The ground-state spin of Cr₇ as a pair of butterflies sharing a body site

All 7 sites are Cr³⁺ (s = 3/2). H = Σ J Sᵢ·Sⱼ over 10 bonds (model values, cm⁻¹):
J = 8 on 1–2, 2–3
J = 6 on 1–4, 1–5, 2–4, 2–5, 2–6, 2–7, 3–6, 3–7
Without diagonalizing, which total spin from 1/2 to 21/2 has the least energy E(S)? M is the total Sᶻ.

Bounds are rounded outwards (lower ones down, upper ones up). Differences and the percentage come from the printed bounds.

Lieb–Mattis fails on the loop 1–2–4–1, with its 3 antiferromagnetic bonds. A best collinear state turns 4, 5, 6, 7 down and frustrates 1–2, 2–3, for an energy −144 + 2×36 = −72 and |M| = 3/2.

S(A) sums the spins on the sites A, and a ⊗ b → c gives the sizes of two spins and of their sum. In a coupled state Sᵢ acts as gᵢS(A) (projection theorem), with g = 1 at first. Joining A to B adds the energy K times the product S(A)·S(B), where K = Σ J gᵢgⱼ over the bonds between them:
  Align S(4,5) to 3: g = 1/2.
  Align S(6,7) to 3: g = 1/2.
  S₁ with S(4,5), 3/2 ⊗ 3 → 3/2: product (3.75 − 3.75 − 12)/2 = −6, K = 2×6×(1/2) = 6, energy −36; g scales by (3.75 − 6)/3.75 = −3/5 and 8/5.
  S₃ with S(6,7), 3/2 ⊗ 3 → 3/2: product (3.75 − 3.75 − 12)/2 = −6, K = 2×6×(1/2) = 6, energy −36; g scales by (3.75 − 6)/3.75 = −3/5 and 8/5.
  S(1,4,5) with S(3,6,7), 3/2 ⊗ 3/2 → 3: product (12 − 3.75 − 3.75)/2 = 2.25, K = 0, energy 0; g scales by 1/2 and 1/2.
  S(1,3…7) with S₂, 3 ⊗ 3/2 → 3/2: product (3.75 − 12 − 3.75)/2 = −6, K = 2×8×(−3/10) + 4×6×(2/5) = 4.8, energy −28.8.
So min E ≤ −2×36 − 28.8 = −100.8, with S = 3/2. A matrix-product state certifies E(3/2) ≤ −101.63. Any sector with a lower bound above that is out.

Split H − 22.5M into solvable pieces, whose minima add up to a lower bound. M′ is a piece's own M:
  3 S₁·S(4,5) − 13.5M′ is least at 3/2 ⊗ 3 → 7/2: 3×0 − 13.5×(7/2) = −47.25; likewise S₃·S(6,7)
  S₂·S(4,5,6,7) − 4.5M′ is least at 3/2 ⊗ 6 → 9/2: −10.5 − 4.5×(9/2) = −30.75
  2 S₂·S(1,3…7) is least at 3/2 ⊗ 9 → 15/2: 2×(−15) = −30
  1.5 S(1,2,4)² − 4.5M′ is least at spin 1/2: 1.5×0.75 − 4.5×(1/2) = −1.125; likewise S(1,2,5)², S(2,3,6)² and S(2,3,7)²
Bonds in several pieces get their full J: 2×3 + 2 = 8 on 1–2; 2×3 = 6 on 1–4; 3 + 2 + 1 = 6 on 2–4 (and bonds equivalent by symmetry). The pieces' fields total 13.5 + 2×4.5 = 22.5 on 1, 3…7; 5×4.5 = 22.5 on 2. Subtract the squares' s(s+1) terms, 67.5. The sum is −2×47.25 − 30.75 − 30 − 4×1.125 − 67.5 = −227.25, so at M = S, E(S) ≥ −227.25 + 22.5S. That reaches −101.63 at S ≈ 5.58, and excludes S ≥ 13/2.

A moment bound minimizes ⟨H⟩ requiring only ⟨O†O⟩ ≥ 0 for spin polynomials O of a given degree (at degree 3, scalars and vectors on connected sites), and that S² acts as S(S+1) in the moments used. Optimality adds two facts about a sector's lowest state: ⟨[H, Sᵢ·Sⱼ×Sₖ]⟩ = 0, and ⟨[O, [H, O]]⟩ ≥ 0 for O = Σ c Sᵢ·Sⱼ. Certified bounds on E(S) (costs are for S = 3/2), with a dash where one wasn't run:
S | multiplets | degree 1 (7 moments, <0.1 s) ≥ | degree 2 (61, <0.1 s) ≥ | + optimality (61, <0.1 s) ≥ | + degree 3 (219, 0.3 s) ≥ | trial ≤
1/2 | 210 | −116.47 | −95.33 | −95.30 | −95.18 | −95.13
3/2 | 364 | −123.35 | −101.86 | −101.84 | −101.65 | −101.63
5/2 | 426 | −127.14 | −102.47 | −102.42 | −101.69 | −100.36
7/2 | 400 | −127.24 | −98.38 | – | – | −97.75
9/2 | 315 | −123.61 | −90.34 | – | – | –
11/2 | 210 | −116.21 | −78.89 | – | – | –
At S = 1/2 the degree 3 minimization didn't converge, so that bound holds but may be needlessly low.
The spins not listed are already excluded.

Degree 1 removes none; degree 2 removes S = 1/2, 7/2, 9/2 and 11/2; optimality removes none; degree 3 removes none. E(3/2) is enclosed to 0.02 cm⁻¹ (0.020% of 101.63). The bounds don't decide between S = 3/2 and 5/2. The trial energy for S = 5/2 is 1.27 cm⁻¹ above that for 3/2, and E(5/2) is enclosed to 1.33.

Uncertified mean ⟨Sᶻᵢ⟩ at M = S = 3/2 in the last relaxation (trial state in brackets): −0.51 (−0.52) on {1,3}, −0.90 (−0.90) on {2}, 0.86 (0.86) on {4,5,6,7}. Over all sites they add up to M, apart from rounding.